Completing the square for Li₆H₂¹⁹⁺ as a piece of the diamond lattice

Nuclei 1–8, of charges 3, 3, 1, 3, 3, 1, 3, 3, are fixed at (0,0,2), (0,2,0), (1,1,1), (1,3,3), (2,0,0), (2,2,2), (3,1,3) and (3,3,1), in units of 0.5/√3. An electron in ℝ³, at distances r₁, …, r₈ from them, has H = −½Δ − 3/r₁ − 3/r₂ − 1/r₃ − 3/r₄ − 3/r₅ − 1/r₆ − 3/r₇ − 3/r₈ in atomic units. We bound its ground energy E from below by an inequality that holds point by point.

Bounds are rounded outwards (lower ones down, upper ones up), and the proved floor on W also leaves a small margin. Gaps, and the percentages of them closed, come from the printed numbers.

For any real vector field F, ‖∇ψ + Fψ‖² ≥ 0 shows that E is at least the infimum of W = V + ½div F − ½|F|², V being H's potential. With unit vectors uᵢ pointing away from the nuclei, div uᵢ = 2/rᵢ. So F = 3u₁ + 3u₂ + u₃ + 3u₄ + 3u₅ + u₆ + 3u₇ + 3u₈ cancels V exactly, but reaches |F| = 20 far away and proves only E ≥ −200.

The point group D₃d makes the sites within {1,2,4,5,7,8} and {3,6} equivalent. The distances are
site | to 1 | to 2 | to 3 | to 4 | to 5 | to 6 | to 7 | to 8
1 | 0 | 0.816 | 0.5 | 0.957 | 0.816 | 0.816 | 0.957 | 1.26
3 | 0.5 | 0.5 | 0 | 0.816 | 0.5 | 0.5 | 0.816 | 0.816

Keep those cusps but let F = Σ fᵢuᵢ weaken with tᵢ = rᵢ/(rᵢ + 0.6). Then V + ½div F = Σ [(fᵢ − Zᵢ)/rᵢ + ½uᵢ·∇fᵢ], Zᵢ being the charges. Tuning the coefficients, and then searching among round ones nearby, gives
f₁ = 3 − 5t₁ − 4.5t₁² + 0.5t₁(t₂+t₅) − t₁t₃ + 0.5t₁(t₄+t₇) − t₁t₆ + 4.5t₁t₈,
f₃ = 1 − 4.5t₃ + t₃² + 3.5t₃(t₁+t₂+t₅) − 0.5t₃(t₄+t₇+t₈) + 2.5t₃t₆,
and the others by symmetry. Far away every t is 1, so Σ fᵢ = 6×(−2) + 2×9 = 6 and W = −18. At some nearer points, in floating point, with W from the two rounded columns before it:
point | all tᵢ | all fᵢ | V + ½div F | ½F² | W
centroid | 0.51 0.51 0.29 0.51 0.51 0.29 0.51 0.51 | 0.66 0.66 1.33 0.66 0.66 1.33 0.66 0.66 | −29.029 | 0.000 | −29.029
midway 1–3 | 0.29 0.51 0.29 0.59 0.51 0.51 0.59 0.63 | 2.06 0.72 1.23 −0.01 0.72 2.23 −0.01 −0.94 | −27.563 | 0.521 | −28.084
midway 1–2 | 0.40 0.40 0.32 0.59 0.54 0.54 0.63 0.63 | 1.48 1.48 1.32 0.02 0.51 2.45 −0.69 −0.69 | −25.364 | 3.554 | −28.918
midway 1–6 | 0.40 0.54 0.32 0.52 0.54 0.40 0.52 0.59 | 1.45 0.40 1.40 0.62 0.40 1.68 0.62 −0.25 | −27.852 | 1.301 | −29.153
midway 1–4 | 0.44 0.56 0.44 0.44 0.61 0.44 0.56 0.61 | 1.20 0.32 1.84 1.20 −0.40 1.84 0.32 −0.40 | −25.218 | 3.868 | −29.086
At a nucleus W stays finite, but can depend on the direction of approach: −28.84 ± 0.16 at 1 and −28.53 ± 0.54 at 3. The lowest value that a search finds is −29.518, at the distances 0.91, 0.91, 0.53, 0.83, 0.61, 0.34, 0.48, 0.48 from the nuclei. Points prove nothing between them, so interval arithmetic covers space, up to symmetry, with about 50000 boxes, and proves W ≥ −29.53 in all of them and beyond. Hence E ≥ −29.53.

W is concave in the coefficients, so tuning them is a convex problem. The proved floors below come from unrounded coefficients, tuned with a penalty on their size and a margin far away to spare boxes; the last column is the optimum without those, on sample points and uncertified. If ten million boxes give no proof, the penalty is raised, and the table counts only the last try. Gaps are measured from the top of −28.763 ≤ E ≤ −28.750, which 17 Sturmian shells give in 1.7 s.
terms in fᵢ | coefficients | E ≥ | gap/(−E) | boxes | time | optimum
tᵢ | 2 | −38.3 | 33% | 2000 | 0.7 s | −38.1
up to tᵢ² | 4 | −34.7 | 21% | 60000 | 0.5 s | −34.5
up to tᵢ⁴ | 8 | −30.9 | 7.5% | 60000 | 0.6 s | −30.8
up to tᵢ², tᵢtⱼ | 12 | −29.14 | 1.4% | 2000000 | 18 s | −29.09
up to tᵢ³, tᵢtⱼ | 14 | −28.96 | 0.73% | 7000000 | 50 s | −28.94
up to tᵢ⁴, tᵢtⱼ, tᵢ²tⱼ, tᵢtⱼ² | 32 | −28.91 | 0.56% | 10000000 | 60 s | −28.80

From the optimum −34.5, two more powers of tᵢ close 64% of the gap, and the products tᵢtⱼ instead close 94%. In the second row, 51% of the optimum's Lagrange multipliers sit within 0.03 of {1,2,4,5,7,8}, where W swings over −25.04 ± 9.42 with the direction. With the products that swing is ± 2.79. Leaving out one product and its symmetric partners lowers the optimum −29.09 to −29.38 for t₁t₃ (0.5 apart) and −29.19 for t₁t₆ (0.816 apart), but widens the fourth row's optimal gap by under a fifth for t₁t₂ (0.816 apart), t₁t₄ (0.957 apart), t₁t₈ (1.26 apart) or t₃t₆ (0.5 apart).